Young-diagram inequalities for an SU(3) strip with four sites, one square and one pentagon per cell

For each n ∈ ℤ, the sites aₙ, bₙ, cₙ and dₙ have three states (colours), P swaps two sites, and

H = Σₙ [P(aₙ, cₙ) + P(cₙ, bₙ₊₁) + P(aₙ, dₙ) + P(dₙ, bₙ₊₁) + P(bₙ, aₙ₊₁) + P(cₙ, cₙ₊₁)].

Bound the ground-state energy per cell, e, in exact rationals.

Bounds are rounded outwards (lower ones down, upper ones up), but values after ≈ are rounded to the nearest. The gap and percentages come from the printed bounds.

Averaged over n, let x = ⟨P(aₙ, cₙ) + P(cₙ, bₙ₊₁)⟩/2, y = ⟨P(aₙ, dₙ) + P(dₙ, bₙ₊₁)⟩/2, z = ⟨P(bₙ, aₙ₊₁)⟩ and u = ⟨P(cₙ, cₙ₊₁)⟩, so that e = 2x + 2y + z + u. A block here is two groups of sites, with one coupling inside each and one between them. The sum P(A) of all swaps in a group equals Σ(column − row) over the boxes of its Young diagram, which has at most three rows and is written by row lengths. The swaps across are P(A; B) = P(A ∪ B) − P(A) − P(B), and α⊗β → γ gives the diagrams of A, B and A ∪ B. A block's lowest level, averaged over its images under the lattice's symmetries, is a linear inequality on the means, and a linear program combines these.

Single bonds give x ≥ −1, y ≥ −1, z ≥ −1 and u ≥ −1, so e ≥ −2 − 2 − 1 − 1 = −6. Such blocks of three gain nothing in x, y, z and u alone.

Blocks of four sites:
- P(a₁, b₂; c₁, d₁) is least for [11]⊗[2] → [211], at −2 + 1 − 1 = −2, tied with [2]⊗[11] → [211] and [2]⊗[2] → [22], so x + y ≥ −1 (the last optimum had −2).
Then e = 2(x + y) + z + u ≥ −2 − 1 − 1 = −4. An optimal point is x = 0, y = −1, z = −1, u = −1. Such blocks of five or six gain nothing in x, y, z and u alone.

Bring in the uncoupled p = ⟨P(bₙ, dₙ₊₁) + P(dₙ, aₙ₊₂)⟩/2, which must cancel in the end:
- P(d₁, b₂, c₃, d₃; a₃) is least for [22]⊗[1] → [221], at −2 − 0 = −2, tied with [31]⊗[1] → [311], so x + y + z + p ≥ −2.
- P(c₁, a₂, b₃, c₃; c₂) is least for [22]⊗[1] → [221], at −2 − 0 = −2, tied with [31]⊗[1] → [311], so x + u ≥ −1.
- 2P(d₁, a₃; b₂) − P(d₁, a₃) is least for [11]⊗[1] → [111], at 2(−3 + 1) − (−1) = −3, tied with [2]⊗[1] → [21], so 2y + 2z − p ≥ −3.
- P(d₁, d₃; b₂, a₃) is least for [11]⊗[2] → [211], at −2 + 1 − 1 = −2, tied with [2]⊗[11] → [211] and [2]⊗[2] → [22], so y + p ≥ −1.
Then e = (4/5)(x + y) + (1/5)(x + y + z + p) + (x + u) + (2/5)(2y + 2z − p) + (1/5)(y + p) ≥ −4/5 − 2/5 − 1 − 6/5 − 1/5 = −18/5 = −3.6. An optimal point is x = −1/5, y = −4/5, z = −4/5, u = −4/5, p = −1/5.

All two-group blocks of up to six among nine consecutive sites (ordered a₁, b₁, c₁, d₁, a₂, …), with 21 unknowns, give e ≥ −3.5928 from 12 inequalities, a separate certificate that is not printed. The uncoupled p was picked with hindsight, by trying subsets of the means in this program's certificate.

From above, take products of antisymmetrized blocks. A swap is −1 inside one, and between blocks its mean is the chance of equal colours. Periods of 1, 2 and 3 cells were searched.
- Single sites, repeated every two cells: give colour 1 to a₁, b₁, colour 2 to c₁, d₁, a₂ and colour 3 to b₂, c₂, d₂. Then x = 0, y = 0, z = 0 and u = 0, so e ≤ 0.
- Pairs, repeated every two cells: antisymmetrize a₁c₁ in colours {1, 2}, b₁a₂ in colours {1, 2} and d₁b₂ in colours {1, 3}; give colour 3 to c₂, d₂. Then x = (−1 + 2×0 + 1/4)/4 = −3/16, y = (−1 + 2×0 + 1/4)/4 = −3/16, z = (−1 + 1/4)/2 = −3/8 and u = 0, so e ≤ −9/8 = −1.125.
- Up to three sites, repeated every three cells: antisymmetrize b₁a₂c₂ in a singlet, c₁d₁b₂ in a singlet, d₂b₃a₄ in a singlet and a₃c₃d₃ in a singlet. Then x = (3×1/3 − 3×1)/6 = −1/3, y = (−3×1 + 3×1/3)/6 = −1/3, z = (−2×1 + 1/3)/3 = −5/9 and u = 1/3, so e ≤ −14/9 ≈ −1.5556.

Numerically, weighted clusters of 9 sites certify e ≥ −3.568 (0.4 s for the best cluster tried), and a matrix-product state of bond dimension 32 certifies e ≤ −2.521 (4 s). The gap between the rational bounds −3.5928 (from all two-group blocks) and −14/9 is 2.04, about 45% of the best upper bound's depth below the infinite-temperature energy of 2.

The matrix-product state has x = −0.324, y = −0.457, z = −0.754, u = −0.204 and p = 0.012 (uncertified).